Two biased qubits with XY exchange, and one mode with transverse coupling

With Pauli matrices X, Y, Z and an untruncated oscillator a, in units of a's quantum,
H = 0.5(X₁ + X₂) + 1.5(Z₁ + Z₂) − 0.25(X₁X₂ + Y₁Y₂) + a†a + 0.4(X₁ + X₂)(a + a†).
Bound the ground energy E from below, by sums of squares and by constraints on the ground state's moments.

Bounds are rounded outwards (lower ones down, upper ones up). Gaps and percentages come from the printed numbers.

H is real and commutes with the relabelling (2 → 1, 1 → 2). A Ritz state with up to 8 quanta gives E ≤ −3.38498654, which is S ≈ 0.193 below the uncoupled level at −3.192. Dropping the square A†A with A = 0.4(X₁ + X₂) + a leaves −0.32 + 0.5(X₁ + X₂) + 1.5(Z₁ + Z₂) − 0.57X₁X₂ − 0.25Y₁Y₂, so E ≥ −3.5714, a gap of 0.97 S.

Any other squares A†A may be dropped too, if what remains acts on the qubits alone. Letting A combine a, a† and qubit operators of the same symmetry gives −3.3878, closing 98% of that gap. Further terms in A, the best pair first, with the runners-up in brackets:
X₁X₂a and X₁X₂a†: −3.38533, 99.8% closed (in their place, the pair with Z₁Z₂a would reach about −3.38617 and that with Y₁Y₂a −3.38704).

Pruned and rounded, such a certificate is H = R + Σ Qᵢⱼvᵢ†vⱼ, with Q positive semidefinite and given by its lower triangle:
v = (X₁ + X₂, i(Y₁ + Y₂), Y₁Y₂, Z₁Z₂, a, a†),
Q = [0.265; −0.257, 0.306; 0.042, −0.065, 0.018; 0.146, −0.226, 0.059, 0.207; 0.309, −0.121, −0.029, −0.099, 0.949; 0.091, −0.121, 0.029, 0.099, 0, 0.051].
Expanding reproduces H's terms with oscillators, here up to adjoints and relabelling:
X₁a: 0.309 + 0.091 = 0.4
a†a: 0.949 + 0.051 = 1
iY₁a: 0.121 − 0.121 = 0
Y₁Y₂a: −0.029 + 0.029 = 0
Z₁Z₂a: −0.099 + 0.099 = 0
What remains is R = −1.418 + 0.5(X₁ + X₂) + 0.986(Z₁ + Z₂) − 0.662X₁X₂ + 0.452(X₁Z₂ + Z₁X₂) − 0.862Y₁Y₂, whose lowest eigenvalue gives E ≥ −3.401. This short version closes 91% of the first gap.

Allowing every A that is linear in the oscillator is the same as minimizing ⟨H⟩ over moments of degree 2 with all ⟨A†A⟩ ≥ 0, and gives −3.3849878. An eigenstate also has ⟨[H, O]⟩ = 0.
A ground state has ⟨O†[H, O]⟩ ≥ 0 as well, since O cannot lower its energy. One case limits the fourth moment:
O = a²: ⟨0.8(X₁a†²a + X₂a†²a) + 2a†²a²⟩ ≤ 0.

In the table O runs over the products whose commutator fits the degree, and ⟨Oᵢ†[H, Oⱼ]⟩ is a positive matrix. A row keeps the bound from a subset of its constraints if that came out higher.
constraints | moments | lower bound | gap/S | time
degree 2: squares | 33 | −3.3849878 | 6.5e-6 | 10 ms
and [H, O] | 33 | −3.38498697 | 2.2e-6 | 20 ms
and O†[H, O] | 33 | −3.38498697* | 2.2e-6 | 50 ms
degree 4: squares alone | 80 | −3.3849878 | 6.5e-6 | 30 ms
and O†[H, O] for O = a² | 80 | −3.38498696 | 2.2e-6 | 30 ms
and [H, O] | 80 | −3.38498675 | 1.1e-6 | 40 ms
and O†[H, O] | 80 | −3.38498656* | 1.0e-7 | 0.1 s
*Proved, but the solver was too inaccurate to tell whether these constraints give more.
Squares of degree 4 alone gain nothing, as their quartic terms cannot cancel. The solver's residuals are bounded with the ground state's ‖aᵏψ‖ ≤ 0.8ᵏ, which follows from taking those powers for O. Maximizing ⟨H⟩ under the last row's constraints gives E ≤ −3.3849865 with no trial state.

With ⟨H⟩ held below the Ritz bound, the sixth row encloses these moments of the equal mixture of ground states:
moment | first row's optimum (uncertified) | proved
⟨X₁⟩ | −0.508 | [−0.5080, −0.5079]
⟨Z₁⟩ | −0.842 | [−0.8416, −0.8415]
⟨X₁X₂⟩ | 0.274 | [0.2744, 0.2745]
⟨Y₁Y₂⟩ | 0.015 | [0.0151, 0.0152]
⟨X₁a⟩ | −0.292 | [−0.2920, −0.2919]
⟨a²⟩ | 0.234 | [0.2335, 0.2336]
⟨a†a⟩ | 0.187 | [0.1871, 0.1872]